Delsarte–Yudin bounds for 31 pure states on ℂP³ with the flat-topped repulsion exp(−(r/0.8)³)

N = 31 pure states of a system with 4 levels act as classical particles. Unit vectors x and y have the distance r = √(1 − |⟨x,y⟩|²). The energy E sums exp(−(r/0.8)³) over all 465 pairs, and E₀ is its minimum. Particles may coincide.

Bounds are rounded outwards (lower ones down, upper ones up). Gaps and the slack on the trial come from the printed bounds.

Write exp(−(r/0.8)³) as f(t), with t = |⟨x,y⟩|². The zonal polynomials of ℂP³ are P₁ = (4t − 1)/3, P₂ = (15t² − 10t + 1)/6, P₃ = (56t³ − 63t² + 18t − 1)/10, P₄ = (210t⁴ − 336t³ + 168t² − 28t + 1)/15, P₅ = (792t⁵ − 1650t⁴ + 1200t³ − 360t² + 40t − 1)/21, … By the addition theorem, each structure factor S_k = 1 + (2/31) Σ_pairs P_k(t) is a sum of squares. For h = Σ c_k P_k,
E = 480.5 c₀ − 15.5 h(1) + Σ_pairs (f − h) + 15.5 Σ_(k≥1) c_k S_k,
so E₀ ≥ 480.5 c₀ − 15.5 h(1) if h ≤ f and c₁, c₂, … ≥ 0. Numerically f = 0.305 + 0.608 P₁ + 0.225 P₂ − 0.0548 P₃ − 0.0560 P₄ − 0.0168 P₅ − 0.00396 P₆ + … The negative P₃ term rules out h = f.

Linear programs find h, and interval arithmetic proves h ≤ f. The dual optimum (uncertified) gives a particle w partners at each contact point t, and its first negative S_k shows the least degree worth trying next.
degree | t (w) with w ≥ 0.01 | f(t) | lower bound | next S_k ≤ −0.002 (k ≤ 14) | seconds
1 | 0.225 (30) | 0.264 | 122.66 | S₂ = −1.5 | 0.06
2 | 0.2 (29.1), 1 (0.94) | 0.247, 1 | 125.888 | – | 0.04

The best of 300 descents puts the particles on 16 sites, to within r = 0.02: 15 sites holding 2 and 1 site holding 1. Between sites t runs from 0.175 to 0.219. Its S_k start 0.0019, 0.059, 3.5, 1.5, 1.7, 2.4. Its verified energy gives 125.888 ≤ E₀ ≤ 126.060. Random positions average 141.68, so the correlation energy (the amount that the upper bound saves) is 15.62. Relative to the correlation energy, the gap is 22% at degree 1 and 1.1% at 2.

A short certificate is exactly
h = 0.29425 + 0.5591 P₁ + 0.1466 P₂,
with h ≤ f proved on 18 subintervals. It has h(1) = 0.99995 against f(1) = 1, so E₀ ≥ 125.887. Its slack on the trial is 0.173. From unrounded values, the S_k supply 87.9% of that, including S₁ (9.7%) and S₂ (78.2%). The table shares out the rest, assigning the trial's pairs to the nearest local minimum of f − h.
t | P₁, P₂ | f | h | pairs | share of slack
0.2 | −0.067, −0.067 | 0.24720 | 0.24720 | 450 | 11.7%
1 | 1, 1 | 1.00000 | 0.99995 | 15 | 0.4%

The same h gives E₀ ≥ 0.147125N² − 0.499975N for every N.
N | lower | trial's sites × occupancy | upper
29 | 109.232 | 13×2 + 3×1 | 109.667
30 | 117.413 | 14×2 + 2×1 | 117.730
31 | 125.887 | 15×2 + 1×1 | 126.060
32 | 134.656800 | 16×2 | 134.657788
33 | 143.719 | 1×3 + 15×2 | 143.909

Must particles come close? If all pairs have r ≥ r₀, h ≤ f is only needed there, and degree 14 gives E ≥ 125.930 for r₀ = 0.05, E ≥ 126.043 for r₀ = 0.1 and E ≥ 126.424 for r₀ = 0.2. The last exceeds the upper bound, so every ground state has a pair with r < 0.2.